Replacing an exponential by a rational function for a Yukawa well in three dimensions

(a) A particle in three dimensions has H = −∇² + V with V = −4/r − 60e^(−r)/r (ħ²/2m = 1). E₀ is its lowest energy with angular momentum ℓ = 2. Enclose E₀ using only rational arithmetic for the lower bound.
(b) As in (a), with ℓ = 3.

Bounds are rounded outwards (lower ones down, upper ones up). Gaps and percentages come from the rounded numbers as printed.

(a) Writing ψ = r²Yf(r), with Y a spherical harmonic, makes f a radial function in 7 dimensions, with ∇²f = f″ + 6f′/r and weight r⁶.

For real W(r), integrating ‖f′ + Wf‖² by parts gives H = A†A + U, with A = d/dr + W and U = V + div W − W², where div W = W′ + 6W/r (it is enough to treat f that vanish near r = 0). As A†A ≥ 0, E₀ ≥ inf U, and a number lies under U if the difference can be written with no negative term. Cutting the series of e^r makes the well deeper, so V may be replaced by a rational function under it.

With V ≥ −4/r − 60/(r + r²) and W = (15r + 22)/(2(r + 1)),
  div W − W² = −3(75r³ + 160r² + 18r − 88)/(4r(r + 1)²)
  r(r + 1)²(U + 5825/84) = 275r³/21 + 617r²/42 − 1021r/84 + 2 = (r − 3/10)²(275r/21 + 200/9) + 41r²/126 ≥ 0
so E₀ ≥ −5825/84 > −69.346.

With V ≥ −4/r − 60/(r + r² + r³/2) and W = (47r + 66)/(6(r + 1)),
  div W − W² = −(2209r³ + 4512r² + 402r − 2376)/(36r(r + 1)²)
  r(r + 1)²(r² + 2r + 2)(U + 513/8) = 199r⁵/72 + 40r⁴/9 + 3479r³/72 + 119r²/4 − 313r/12 + 4 = r(r − 1/3)²(199r²/72 + 679r/108 + 2819/54) + (31033/486)(r − 1/4)² + 7r/162 + 71/7776 ≥ 0
so E₀ ≥ −513/8 = −64.125.

Upper bound. With the true V, f = e^(−ar) has ⟨H⟩ = a² − 4a/3 − 20a(2a/(2a + 1))⁶, least near a = 10.3. For a = 31/3, E₀ ≤ 961/9 − 124/9 − (620/3)(62/65)⁶ < −62.646.

So −64.125 ≤ E₀ ≤ −62.646, a gap of 1.4% of the kinetic energy (106). Numerically (uncertified) E₀ ≈ −62.6668. On the same scale the lower bounds −69.346 and −64.125 miss it by 6.3% and 1.4%, and the upper by 0.020%.

(b) Writing ψ = r³Yf(r), with Y a spherical harmonic, makes f a radial function in 9 dimensions, with ∇²f = f″ + 8f′/r and weight r⁸.

For real W(r), integrating ‖f′ + Wf‖² by parts gives H = A†A + U, with A = d/dr + W and U = V + div W − W², where div W = W′ + 8W/r (it is enough to treat f that vanish near r = 0).

With V ≥ −4/r − 60/(r + r²) and W = (4r + 9)/(r + 1),
  div W − W² = −2(8r³ + 20r² − 9r − 36)/(r(r + 1)²)
  r(r + 1)²(U + 27) = 11r³ + 10r² − 23r + 8 = 11r(r − 1/2)² + 21(r − 103/168)² + 143/1344 ≥ 0
so E₀ ≥ −27.

With V ≥ −4/r − 60/(r + r² + r³/2) and W = (9r + 17)/(2(r + 1)),
  div W − W² = −(81r³ + 162r² − 111r − 272)/(4r(r + 1)²)
  r(r + 1)²(r² + 2r + 2)(U + 41/2) = r⁵/4 − 3r⁴ + 135r³/4 + 35r²/2 − 63r/2 + 8 = r(r − 1/2)²[(1/4)(r − 11/2)² + 187/8] + (393/8)(r − 2/5)² + 21r/320 + 7/50 ≥ 0
so E₀ ≥ −41/2 = −20.5.

Upper bound. With the true V, f = e^(−ar) has ⟨H⟩ = a² − a − 15a(2a/(2a + 1))⁸, least near a = 7.15. For a = 7, E₀ ≤ 49 − 7 − 105(14/15)⁸ < −18.46.

So −20.50 ≤ E₀ ≤ −18.46, a gap of 4.0% of the kinetic energy (51.0). Numerically (uncertified) E₀ ≈ −18.537. On the same scale the lower bounds −27.00 and −20.50 miss it by 17% and 3.8%, and the upper by 0.15%.